Glauber dynamics of a lattice gas on the rectangular lattice

Every site of the rectangular lattice (each site has 2 horizontal bonds and 2 vertical bonds) has a particle (●) or none (○). A configuration's weight has a factor 3/2 per horizontal bond with both ends occupied, 1/3 per vertical bond with both ends occupied and 1/2 per particle. At rate 1 each site is redrawn given the rest. Bound the generator's least nonzero decay rate Δ, for all large periodic systems whose sides are multiples of 6 cells.

All bounds and ranges are rounded outwards (lower limits down, upper ones up). The percentage width comes from the printed bounds.

Dobrushin's bound. A one-site difference between two coupled copies heals at rate 1. It spreads to a neighbour no faster than its influence, the total variation by which it changes that neighbour's law. So Δ ≥ 1 − Σ influence. Throughout, outside neighbours are treated as independent, even if shared or adjacent, which only adds cases. A site's law, as one neighbour (the partner) changes, with one row for each value of its odds:
other neighbours | odds ●:○ without the partner | P(●) if the partner is ●, ○ | influence
horizontal bond:
horizontal ●, vertical ●● | 1:12 | 1/9, 1/13 | 4/117
horizontal ●, vertical ●○ | 1:4 | 3/11, 1/5 | 4/55
horizontal ●, vertical ○○ | 3:4 | 9/17, 3/7 | 12/119
horizontal ○, vertical ●● | 1:18 | 1/13, 1/19 | 6/247
horizontal ○, vertical ●○ | 1:6 | 1/5, 1/7 | 2/35
horizontal ○, vertical ○○ | 1:2 | 3/7, 1/3 | 2/21
vertical bond:
horizontal ●●, vertical ● | 3:8 | 1/9, 3/11 | 16/99
horizontal ●●, vertical ○ | 9:8 | 3/11, 9/17 | 48/187
horizontal ●○, vertical ● | 1:4 | 1/13, 1/5 | 8/65
horizontal ●○, vertical ○ | 3:4 | 1/5, 3/7 | 8/35
horizontal ○○, vertical ● | 1:6 | 1/19, 1/7 | 12/133
horizontal ○○, vertical ○ | 1:2 | 1/7, 1/3 | 4/21
Here 1 − (2·12/119 + 2·48/187) gives Δ ≥ 0.284.

Pairs. Minus the generator is a sum H of projectors hₓ = 1 − (conditional average over site x), which commute unless adjacent, so H² ≥ H + Σ{h,h′} over bonds. Also {h,h′} ≥ −c(h + h′), with c the two sites' maximal correlation given the rest. The largest distinct values:
bond | their odds without each other | joint weights | c²
horizontal | 3:4, 3:4 | [[27,24], [24,32]] | 288²/(51·56·51·56) = 144/14161
vertical | 9:8, 9:8 | [[27,72], [72,64]] | 3456²/(99·136·99·136) = 2304/34969
So the largest c on each bond equals the largest influence, and this gains nothing on Dobrushin.

The coefficient of h may depend on the other sites, which h leaves alone. An exact check shows {h,h′} + ah + a′h′ ≥ 0 with these a, listed by the site's odds without its partner, for partner ●, ○:
vertical bond: 3:8 → 0.31, 0.14; 9:8 → 0.34, 0.22; 1:4 → 0.26, 0.12; 3:4 → 0.36, 0.19; 1:6 → 0.2, 0.09; 1:2 → 0.32, 0.17
horizontal bond: 1:12 → −0.02, 0.09; 3:4 → 0.08, 0.14; 1:18 → −0.03, 0.09; 1:4 → 0.05, 0.09; 1:6 → 0.02, 0.09; 1:2 → 0.07, 0.12
Over its bonds, a site's a add up, for example, to 0.14 + 0.34 + 2·0.05 = 0.58 amid horizontal ●●, vertical ●○; 2·0.26 + 0.09 − 0.03 = 0.58 amid horizontal ●○, vertical ●●; 0.12 + 0.36 + 0.09 + 0.02 = 0.59 amid horizontal ●○, vertical ●○; 2·0.22 + 2·0.08 = 0.6 amid horizontal ●●, vertical ○○; 2·0.19 + 0.14 + 0.07 = 0.59 amid horizontal ●○, vertical ○○; 0.09 + 0.32 + 2·0.09 = 0.59 amid horizontal ○○, vertical ●○; 2·0.17 + 2·0.12 = 0.58 amid horizontal ○○, vertical ○○. The largest possible sum is 0.6, so Δ ≥ 0.4.

Clusters. A semidefinite program shares the products in H² among the bonds and the connected sets of k sites, so that each set's Σb{h,h′} + Σah is ≥ 0 for every boundary. Then Δ ≥ 1 − Σa, summed over the sets that contain a site.
k | shapes | boundary cases | Δ ≥ (each a constant) | Δ ≥ (each a depends on the neighbours) | unknowns in the latter | seconds
2 | 2 | 42 | 0.284 | 0.436 | 24 | 0.02
3 | 3 | 312 | 0.338 | 0.454 | 113 | 0.5
4 | 9 | 2428 | 0.379 | 0.469 | 359 | 27
Without the positive products of non-neighbours, k = 4 gives 0.454.

Upper bound. Δ ≤ ⟨H²⟩/⟨H⟩ for any test function. Take Σεₓuₓ, with u = 1, 0 on ●, ○ and ε changing sign across vertical bonds only. With dₓ = hₓuₓ, the ratio is 1 + 2Σ_bonds Re(ε*ε′)⟨dd′⟩/Σ_sites |ε|²⟨d²⟩. Each average lies between its extremes over all boundary conditions of a surrounding patch:
patch | ⟨d²⟩ | ⟨dd′⟩ horizontal | ⟨dd′⟩ vertical | Δ ≤
8 sites (0.02 s) | 0.157 to 0.219 | −0.0198 to −0.01 | 0.0245 to 0.0406 | 0.685
10 sites (0.02 s) | 0.165 to 0.217 | −0.0196 to −0.011 | 0.027 to 0.0402 | 0.650
14 sites (0.04 s) | 0.171 to 0.199 | −0.0177 to −0.0125 | 0.0298 to 0.0394 | 0.575
20 sites (0.7 s) | 0.175 to 0.192 | −0.0157 to −0.0129 | 0.0309 to 0.0352 | 0.544
Per cell, the last is 1 + (−2·0.0129 − 2·0.0309)/(0.192). So 0.469 ≤ Δ ≤ 0.544, a width of 14% of the upper bound.